The three lowest ¹S levels of C⁴⁺, with the nucleus screened at κ = 0.15

Two electrons move in continuous space around a fixed nucleus of charge 6. In atomic units,
H = p₁²/2 + p₂²/2 − 6exp(−0.15r₁)/r₁ − 6exp(−0.15r₂)/r₂ + 1/r₁₂.
The ¹S sector has L = 0, even parity and symmetry in the positions of 1 and 2. Its continuum starts at E∞, the screened 1s energy of C⁵⁺. Enclose its lowest levels E₁ ≤ E₂ ≤ E₃, relative to the binding energies Bₖ = E∞ − Eₖ, taking the bound on E₄ from a homotopy.

Bounds and the final ranges are rounded outwards (lower ends down, upper ends up), but Ritz values along the path to the nearest. Gaps, shortfalls and margins come from the printed numbers, unless stated otherwise.

The start. Dropping 1/r₁₂ leaves H(0), two electrons in −6exp(−0.15r)/r. Counting nodes in interval arithmetic gives −17.11660299 ≤ E∞ ≤ −17.11660298. Every other orbital lies above −3.7, and twice that exceeds E∞, so below E∞ one electron stays in 1s. Screening raises a level by between 0 and 0.9:
orbital | Coulomb | screened ≥ | Coulomb + 0.9
1s | −18.00000 | −17.11661 | −17.10000
2s | −4.50000 | −3.66397 | −3.60000
3s | −2.00000 | −1.23587 | −1.10000
4s | −1.12500 | −0.45013 | −0.22500
5s | −0.72000 | −0.14493 | 0.18000
6s | −0.50000 | −0.02944 | 0.40000
Adding E∞, the lowest ¹S levels of H(0) are at least −34.2333 (1s²), −20.7806 (1s2s), −18.3525 (1s3s), −17.5668 (1s4s), −17.2616 (1s5s) and −17.1461 (1s6s).

The homotopy. H(t) = H(0) + t/r₁₂ increases with t, so a lower bound on a level holds for all later t. Each step picks a t at which level j is still under the known bound ρ on level j + 1, and bounds level j by Temple's inequality, Eⱼ ≥ ⟨H⟩ − σ²/(ρ − ⟨H⟩), for a function of 93 terms with variance σ². It starts from H(0)'s level 6, and rounds each bound down:
t | known | ⟨H(t)⟩ | σ² | new
0.62 | E₆ ≥ −17.1461 | −17.15534 | 5.39e-5 | E₅ ≥ −17.1612
1 | E₅ ≥ −17.1612 | −17.27128 | 2.77e-4 | E₄ ≥ −17.2738
So the index falls from 6 to 4, and that level's Ritz value at t = 1 is −17.2713.

The lowest Ritz values along the path, in the homotopy's space of 93 terms, with – for those above E∞:
t | E₁ | E₂ | E₃ | E₄ | E₅
0 | −34.2332 | −20.7805 | −18.3525 | −17.5667 | −17.2615
0.25 | −33.3061 | −20.4422 | −18.2024 | −17.4864 | −17.2161
0.5 | −32.3985 | −20.1181 | −18.0590 | −17.4103 | −17.1742
0.75 | −31.5104 | −19.8083 | −17.9221 | −17.3386 | −17.1360
1 | −30.6416 | −19.5125 | −17.7919 | −17.2713 | –

Temple and Lehmann. Take the bound on E₄ as ρ = −17.2738. No level lies between E₃ and ρ, so (H − E₃)(H + 17.2738) ≥ 0. Any ψ with ⟨H⟩ < −17.2738 and variance σ² then gives E₃ ≥ ⟨H⟩ − σ²/(−17.2738 − ⟨H⟩). Temple's bound uses the third Rayleigh–Ritz function, and Lehmann's the function that maximizes the right-hand side, among
ψ = P(Ω) exp(−6r₁ − 1.3r₂) + P(Ω − 2) exp(−9r₁ − 9r₂) + (1 ↔ 2),
where each P(n) is any polynomial of degree n in r₁, r₂, r₁₂ (absent for n < 0). The table gives the Ritz upper bound, that function's variance, the two lower bounds, and the gap from Lehmann to Ritz.
Ω | terms | Ritz | σ² | Temple | Lehmann | gap/B₃ | seconds
1 | 4 | −1.65 | 231 | – | – | – | 0.03
2 | 11 | −17.718 | 1.05 | −20.1 | −17.98 | 0.39 | 0.09
3 | 23 | −17.783 | 0.448 | −18.67 | −17.872 | 0.13 | 0.2
4 | 42 | −17.7913 | 0.0435 | −17.876 | −17.7988 | 0.011 | 0.4
5 | 69 | −17.7919 | 0.00366 | −17.7990 | −17.7934 | 0.0022 | 1
6 | 106 | −17.791929 | 3.65e-4 | −17.79264 | −17.79216 | 3.4e-4 | 2
7 | 154 | −17.791931 | 6.45e-5 | −17.79206 | −17.791976 | 6.7e-5 | 4
Up to Ω = 1 the Ritz value exceeds −17.2738, so no lower bound is given. At Ω = 3, by the unrounded values, Lehmann gives up about 0.049 in ⟨H⟩ to cut σ² from 0.448 to 0.0632. Interval arithmetic certifies −17.791976 ≤ E₃ ≤ −17.791931, and the upper bound gives the scale B₃ ≈ 0.6753.

A certificate of 10 terms:
ψ = (1 − 3.92r₂ − 0.0609r₁₂ + 3.7r₂² + 0.0168r₁₂² − 1.65r₂³ + 0.389r₂⁴) exp(−6r₁ − 1.3r₂) + (0.196 + 0.479r₁₂ + 5.05r₂r₁₂) exp(−9r₁ − 9r₂) + (1 ↔ 2)
has ⟨H⟩ ≈ −17.5004 and σ² ≈ 0.0699. Subtracting 0.0699/0.2266 gives E₃ ≥ −17.809, which is 0.025 B₃ short of the upper bound. Refitting without each term in turn, with unrounded coefficients, multiplies the shortfall by 1.5, 1.5, 1.1, 1.7, 1.1, 3.1, 5.6, 1.3, 1.2, 1.2.

What mattered for E₃. With the space at Ω = 6 restricted in one way at a time, the unrounded bounds lie this far from the unrounded Ritz value at Ω = 7, in units of B₃:
restriction | terms | Ritz above | Lehmann below
full space | 106 | 2.1e-6 | 3.2e-4
without exp(−9r₁ − 9r₂) | 84 | 2.8e-4 | 0.010
no r₁₂ in P | 37 | 0.0020 | 0.012
even powers of r₁₂ in P | 64 | 3.6e-4 | 0.011
P linear in r₁₂ | 64 | 5.2e-5 | 0.0081
P quadratic in r₁₂ | 83 | 3.8e-6 | 0.0015

Level 2. The lower bound on E₃, rounded down, now serves as ρ = −17.8, with
ψ = P(Ω) exp(−6r₁ − 3.2r₂) + P(Ω − 2) exp(−9r₁ − 9r₂) + (1 ↔ 2).
Ω | terms | Ritz | σ² | Temple | Lehmann | gap/B₂ | seconds
1 | 4 | −19.2 | 5.58 | −23.2 | −22.0 | 1.2 | 0.03
2 | 11 | −19.50 | 0.639 | −19.88 | −19.62 | 0.050 | 0.09
3 | 23 | −19.512 | 0.0850 | −19.562 | −19.530 | 0.0075 | 0.2
4 | 42 | −19.5125 | 0.00678 | −19.5165 | −19.5150 | 0.0010 | 0.4
5 | 69 | −19.51255 | 0.00118 | −19.51324 | −19.51293 | 1.6e-4 | 1
6 | 106 | −19.512554 | 2.22e-4 | −19.51269 | −19.512624 | 2.9e-5 | 2
7 | 154 | −19.5125549 | 6.93e-5 | −19.512596 | −19.512575 | 8.4e-6 | 5
At Ω = 2, by the unrounded values, Lehmann gives up about 0.0083 in ⟨H⟩ to cut σ² from 0.639 to 0.208. So −19.512575 ≤ E₂ ≤ −19.5125549, and the upper bound gives the scale B₂ ≈ 2.396.

A certificate of 9 terms:
ψ = (1 + 1.1r₁₂ − 8.2r₂² − 0.59r₁² − 3.5r₂r₁₂ + 1.9r₂²r₁₂) exp(−6r₁ − 3.2r₂) + (1.4 + 7.6r₂ − 1.8r₁₂²) exp(−9r₁ − 9r₂) + (1 ↔ 2)
has ⟨H⟩ ≈ −19.4826 and σ² ≈ 0.177. Subtracting 0.177/1.6826 gives E₂ ≥ −19.588, which is 0.031 B₂ short of the upper bound. Refitted without each term in turn, the shortfall grows by factors of 23, 4.5, 86, 1.4, 3.1, 1.8, 28, 5.6, 1.3.

Uncertified moments of three trial functions for E₂, where a cusp is the mean logarithmic slope of ψ at contact:
function | Ritz, Ω = 2 | Lehmann, Ω = 2 | Ritz, Ω = 7
⟨r₁⟩ = ⟨r₂⟩ | 0.6932 | 0.6763 | 0.7135
⟨r₁₂⟩ | 1.167 | 1.135 | 1.206
⟨1/r₁₂⟩ | 1.181 | 1.226 | 1.155
cusp in r₁ (Kato's value: −6) | −6.068 | −6.006 | −6.000
cusp in r₁₂ (Kato's value: 0.5) | 0.213 | 0.343 | 0.494

Level 1. The lower bound on E₂, rounded down, now serves as ρ = −19.6, with
ψ = P(Ω) exp(−6r₁ − 6r₂) + P(Ω − 2) exp(−13r₁ − 13r₂) + (1 ↔ 2).
Ω | terms | Ritz | σ² | Temple | Lehmann | gap/B₁ | seconds
0 | 1 | −30.483 | 9.98 | −31.41 | −31.41 | 0.069 | 0.02
1 | 3 | −30.629 | 1.71 | −30.79 | −30.706 | 0.0057 | 0.03
2 | 8 | −30.641 | 0.218 | −30.661 | −30.653 | 8.9e-4 | 0.09
3 | 16 | −30.6415 | 0.0513 | −30.6462 | −30.6444 | 2.1e-4 | 0.2
5 | 47 | −30.641638 | 0.00162 | −30.64179 | −30.641731 | 6.9e-6 | 0.7
7 | 104 | −30.6416412 | 5.92e-5 | −30.6416466 | −30.6416442 | 2.2e-7 | 3
So −30.6416442 ≤ E₁ ≤ −30.6416412, and the upper bound gives the scale B₁ ≈ 13.53.

A certificate of 8 terms:
ψ = (1 + 0.3r₂ + 0.39r₁₂ − 0.42r₁r₂ + 0.53r₂r₁₂ − 0.38r₁₂² + 1.1r₂³) exp(−6r₁ − 6r₂) + (−24r₁r₂²) exp(−13r₁ − 13r₂) + (1 ↔ 2)
has ⟨H⟩ ≈ −30.6372 and σ² ≈ 0.187. Subtracting 0.187/11.0372 gives E₁ ≥ −30.655, which is 9.9e-4 B₁ short of the upper bound. Refitted without each term in turn, the shortfall grows by factors of 240, 2.0, 13, 1.7, 1.6, 3.7, 1.3, 1.5.

Where the slack in E₁ is. By quadrature, each range of the larger distance holds these shares of the Ritz function's probability and variance:
max(r₁, r₂) | probability at Ω = 5 | σ² at Ω = 2 | σ² at Ω = 5
below 0.08 | 0.4% | 15.3% | 9.8%
0.08 to 0.2 | 14.7% | 44.8% | 21.2%
0.2 to 0.4 | 52.5% | 22.3% | 51.7%
0.4 to 1 | 32.2% | 17.0% | 15.8%
above 1 | 0.2% | 0.6% | 1.5%

What the starting level buys:
start at t = 0 | steps in t | E₄ ≥ | margin over E₃'s upper bound, in B₃
E₄ ≥ −17.5668 | none | −17.5668 | 0.33
E₅ ≥ −17.2616 | 0.975 | −17.2944 | 0.74
E₆ ≥ −17.1461 | 0.62, 1 | −17.2738 | 0.77

What follows. One unit of energy is about 27.211 eV, and the approximate values come from the lower ends. The last 2 columns show how far each lower bound falls short of the best upper one, divided by that level's scale.
k | Bₖ | ≈ Bₖ in eV | H(0) | Lehmann
1 | 13.5250382 to 13.5250413 | 368 | 0.27 | 2.2e-7
2 | 2.3959519 to 2.3959721 | 65.2 | 0.53 | 8.4e-6
3 | 0.675328 to 0.675374 | 18.4 | 0.83 | 6.7e-5
The fourth ¹S level is bound by at most 0.16.